The Ising ferromagnet in a field on the medial trellis lattice, from its Lee–Yang zeros

The infinite medial trellis lattice has sites A to E in each cell (r₁,r₂). The bonds are A–B, A–B(1,0), A–D(1,−1), A–E(0,−1), B–C, B–C(−1,0), C–D, C–E, D–E, D–E(−1,0) and their translates, where a bare letter means cell 0. Relative to all spins up, each bond of unlike spins has weight u = e^(−2βJ) = 2/3, and each down spin z = e^(−2βh) = 1/2. Bound p = lim (ln Z)/N per site.

Bounds, including that on the zeros' angle, are rounded outwards (lower ones down, upper ones up). Gaps come from the printed numbers.

By Lee and Yang all zeros lie at z = e^(iθ), so p is the mean of g(x) = ½ ln(1/4 + (1/2)x) over x = 2 − 2cos θ in [0, 4], and g's derivatives alternate in sign. The cluster expansion p = Σ bₖzᵏ gives cₖ = ⟨cos kθ⟩ = −k bₖ, and then ⟨x⟩ = 2 − 2c₁, ⟨x²⟩ = 6 − 8c₁ + 2c₂, and so on.

A cell has five sites of coordination 4, ten bonds, two triangles and one four-ring. Expanding the density of down spins on Weitz's tree of self-avoiding walks gives:
b₁ = u⁴, so c₁ = −16/81
b₂ = 2u⁶ − (5/2)u⁸, so c₂ ≈ −0.1561
b₃ = (2/5)u⁶ + (24/5)u⁸ − (74/5)u¹⁰ + (149/15)u¹², so c₃ ≈ −0.1269
b₄ = (13/5)u⁸ + (46/5)u¹⁰ − (341/5)u¹² + (522/5)u¹⁴ − (193/4)u¹⁶, so c₄ ≈ −0.07805
b₅ = (2/5)u⁸ + (64/5)u¹⁰ − (23/5)u¹² − (1286/5)u¹⁴ + (3646/5)u¹⁶ − (3714/5)u¹⁸ + (1312/5)u²⁰, so c₅ ≈ −0.03778
b₆ = (26/5)u¹⁰ + (231/5)u¹² − (932/5)u¹⁴ − 678u¹⁶ + (60094/15)u¹⁸ − 7019u²⁰ + (26798/5)u²² − (46021/30)u²⁴, so c₆ ≈ −0.004424
The next cₖ are about 0.0196, 0.0371, 0.0408, 0.0348, 0.0211.

For k = 0, 1, …, the moments mₖ = ⟨xᵏ⟩ begin 1, 194/81, 47686/6561, then about 24.3069, 85.2581, 307.444. The means of (4 − x)xᵏ begin 130/81, 15170/6561, 2532580/531441, then about 11.9695, 33.5889. These means, and the rules and series below, use the unrounded cₖ.

A Gauss, Radau or Lobatto rule replaces the spectrum by a few weighted nodes with the same moments up to order K, fixing none, one or both ends of x's range as nodes. The others are the roots of a polynomial that is orthogonal under the weight which vanishes at those ends. The rule integrates a Hermite interpolant of g, whose remainder has one sign, so rules with a node at 0 give lower bounds and the others upper bounds.
K = 1: Lobatto gives (65/162) g(0) + (97/162) g(4) ≈ −0.2781 + 0.2428, so p ≥ −0.036.
   Gauss gives g(194/81), so p ≤ 0.185.
K = 2: Radau gives 0.21075 g(0) + 0.78925 g(3.0346) ≈ −0.1461 + 0.2247, so p ≥ 0.078.
   Radau gives (338/539) g(1.441) + (201/539) g(4) ≈ −0.009 + 0.151, so p ≤ 0.142.
K = 3: Lobatto gives 0.1208 g(0) + 0.5786 g(2.061) + 0.3006 g(4) ≈ −0.0837 + 0.0715 + 0.1219, so p ≥ 0.109.
   Gauss, from the roots of 439587x² − 1979964x + 1547174, gives 0.4426 g(1.006) + 0.5574 g(3.498) ≈ −0.0628 + 0.1930, so p ≤ 0.131.
K = 4: Radau, from the roots of x² − 5.10706x + 5.34921, gives 0.0720845 g(0) + 0.452129 g(1.4713) + 0.475786 g(3.6358) ≈ −0.04997 − 0.00327 + 0.17284, so p ≥ 0.1196.
   Radau, from the roots of x² − 3.5581x + 2.1567, gives 0.3327 g(0.7749) + 0.43724 g(2.7832) + 0.2301 g(4) ≈ −0.0749 + 0.1084 + 0.0933, so p ≤ 0.1268.

Gaps are relative to the last row's midpoint, p ≈ 0.125, and K = 9 is skipped.
K | p ≥ | p ≤ | gap/p
5 | 0.1230 | 0.1256 | 2.1%
6 | 0.12424 | 0.12520 | 0.77%
7 | 0.12470 | 0.12506 | 0.29%
8 | 0.12487 | 0.12501 | 0.11%
10 | 0.124961 | 0.124982 | 0.017%
11 | 0.1249714 | 0.1249792 | 0.0062%
These rules and 11 exact moments took 3 s. Up to K = 1 the lower rules don't beat the trivial p ≥ 0. The cluster expansion begins 8/81 + 128/6561 + 8432/1594323 + 52496/43046721 ≈ 0.1248. Over a range of z, K = 8 gives:
z | p ≥ | p ≤
1/10 | 0.020577 | 0.020578
1/4 | 0.055004 | 0.055005
1/2 | 0.12487 | 0.12501
3/4 | 0.2140 | 0.2170
9/10 | 0.273 | 0.285

The magnetization is M = ⟨(3/4)/(1/4 + (1/2)x)⟩. That function's derivatives have the opposite signs, so the K = 11 rules swap sides and give 0.68125 ≤ M ≤ 0.68142. The lowest node of the upper rule for p, x = 0.3712, proves that zeros come within 0.620 radians of z = 1.